How much do the electrons of Ho⁹⁺ repel?

The holmium ion Ho⁹⁺ has 58 electrons and a fixed nucleus, with H = Σᵢ(−½∇ᵢ² − 67/rᵢ) + W (continuum, nonrelativistic, atomic units), where W sums 1/rᵢⱼ over 1653 pairs. Bound ⟨W⟩ and ⟨Σ1/rᵢ⟩ in an exact ground state, of energy E.

Bounds are rounded outwards (lower ones down, upper ones up). The gap and percentages come from the printed numbers.

The Hartree–Fock determinant [Kr] 4d¹⁰ 4f⁸ 5s² 5p² ⁹G gives E ≤ −12042. So for any number t, a lower bound L on H + tW gives, in the ground state, t⟨W⟩ ≥ L − E ≥ L + 12042. Smearing the 58 electrons to Gaussians of width s lowers their repulsion, and their difference from a screening charge (charges q shaped like exp(−r²/a²)) has a positive Coulomb energy. Dropping that square gives Onsager's inequality W ≥ Σᵢu(rᵢ) − D, with u(r) = maxₛ[Σq erf(r/√(a² + s²))/r − 1/(√(2π)s)] and D = ΣΣqq′/√(π(a² + a′²)). That leaves independent electrons, whose lowest levels we add up. At t = 0, (q, a) = (1.9, 0.023), (6.5, 0.068), (17.7, 0.18), (31.3, 0.54) gives D ≤ 4450.76 (the unrounded sum of self-energies near 62.6, 248, 694, 724 and cross terms near 194, 209, 124, 675, 422, 1098). At a few radii, with one term for each Gaussian and the smeared electron's self-energy last, adding the terms as rounded:

r | best s | u(r) | screened charge 67 − ru
0.01 | 0.015 | 75 + 105 + 110 + 65 − 27 = 328 | 63.7
0.03 | 0.020 | 53 + 98 + 109 + 65 − 20 = 305 | 57.9
0.1 | 0.041 | 19.0 + 60.1 + 98.5 + 64.5 − 9.7 = 232.4 | 43.8
0.3 | 0.097 | 6.3 + 21.7 + 56.8 + 58.5 − 4.1 = 139.2 | 25.2
1 | 0.32 | 1.90 + 6.50 + 17.70 + 30.54 − 1.25 = 55.39 | 11.6
3 | 1.3 | 0.63 + 2.16 + 5.89 + 10.41 − 0.31 = 18.78 | 10.7

Lower bounds on the filled levels of −½∇² − 67/r + u are 1s² −1930.42, 2s² −318.52, 2p⁶ −305.45, 3s² −76.13, 3p⁶ −69.97, 3d¹⁰ −58.18, 4s² −19.75, 4p⁶ −17.21, 4d¹⁰ −12.56, 5s² −7.04, 4f¹⁰ −6.59, so E ≥ −7832.80 − 4450.76 ≥ −12284. That gap, 242 or 2.0% of the upper bound's size, gets divided by t, so t can't be small, while a large t distorts the atom.

The ground state's kinetic energy is |E| (virial theorem), so rescaling it gives the sharper 2|E| − t⟨W⟩ ≤ 2√(|E||L|). As |E| − √(|E||L|) grows with |E| here, 12042 may stand for |E|. The table shows both versions.

t | L | ⟨W⟩, plain | ⟨W⟩, rescaled
−1 | −17676 | ≤ 5634 | ≤ 5096
−0.95 | −17353 | ≤ 5591 | ≤ 5082
−0.7 | −15817 | ≤ 5393 | ≤ 5026
−0.5 | −14689 | ≤ 5294 | ≤ 5032
−0.3 | −13652 | ≤ 5367 | ≤ 5199
−0.2 | −13170 | ≤ 5640 | ≤ 5514
−0.1 | −12713 | ≤ 6710 | ≤ 6620
0.1 | −11892 | ≥ 1500 | ≥ 1504
0.2 | −11533 | ≥ 2545 | ≥ 2572
0.3 | −11211 | ≥ 2770 | ≥ 2819
0.5 | −10649 | ≥ 2786 | ≥ 2871
0.7 | −10195 | ≥ 2638 | ≥ 2748
1 | −9631 | ≥ 2411 | ≥ 2545

At t = −0.7, with u and D multiplied by 0.3, (q, a) = (1.6, 0.021), (6.5, 0.061), (15.6, 0.15), (34.2, 0.31) gives 0.3D ≤ 1887.79 (the unrounded sum of self-energies near 14.6, 82.9, 194, 452 and cross terms near 54.6, 55.8, 59.6, 212, 238, 524) and, per electron, the lower bounds 1s² −2130.30, 2s² −471.16, 2p⁶ −466.44, 3s² −184.30, 3p⁶ −181.65, 3d¹⁰ −176.66, 4s² −94.92, 4p⁶ −93.47, 4d¹⁰ −90.74, 4f¹² −87.03, so H + tW ≥ −13929.08 − 1887.79 ≥ −15817. Hence ⟨W⟩ ≤ 2(12042 − √(12042 × 15817))/(−0.7) ≤ 5026.

At t = 0.5, with u and D multiplied by 1.5, (q, a) = (5.1, 0.039), (17.4, 0.16), (18.6, 0.55), (7, 2.3) gives 1.5D ≤ 4289.03 (the unrounded sum of self-energies near 399, 1132, 376, 12.7 and cross terms near 912, 291, 26.3, 956, 89.4, 93.2) and, per electron, the lower bounds 1s² −1852.08, 2s² −266.36, 2p⁶ −248.51, 3s² −47.64, 3p⁶ −40.24, 3d¹⁰ −26.32, 4s² −5.60, 4p⁶ −3.29, 22 at the edge of the continuum −0.01, so H + tW ≥ −6359.02 − 4289.03 ≥ −10649. Hence ⟨W⟩ ≥ 2(12042 − √(12042 × 10649))/0.5 ≥ 2871.

So 2871 ≤ ⟨W⟩ ≤ 5026, around the determinant's 4214. The width is 51% of that value and 8.9 times the energy gap, and rescaling removed 14% of the plain interval. The virial theorem also gives 67⟨Σ1/rᵢ⟩ = ⟨W⟩ + 2|E|, so ⟨Σ1/rᵢ⟩ is between (2871 + 24084)/67 ≥ 402 and (5026 + 24568)/67 ≤ 442. The determinant has 2 × 66.5 + 2 × 15.5 + 6 × 15.5 + 2 × 5.9 + 6 × 5.8 + 10 × 5.7 + 2 × 2.5 + 6 × 2.4 + 10 × 2.2 + 8 × 1.9 + 2 × 1.1 + 2 × 1.0 ≈ 421, subshell by subshell. The ratio of repulsion to nuclear attraction, ⟨W⟩/(⟨W⟩ + 2|E|), lies between 0.104 and 0.173.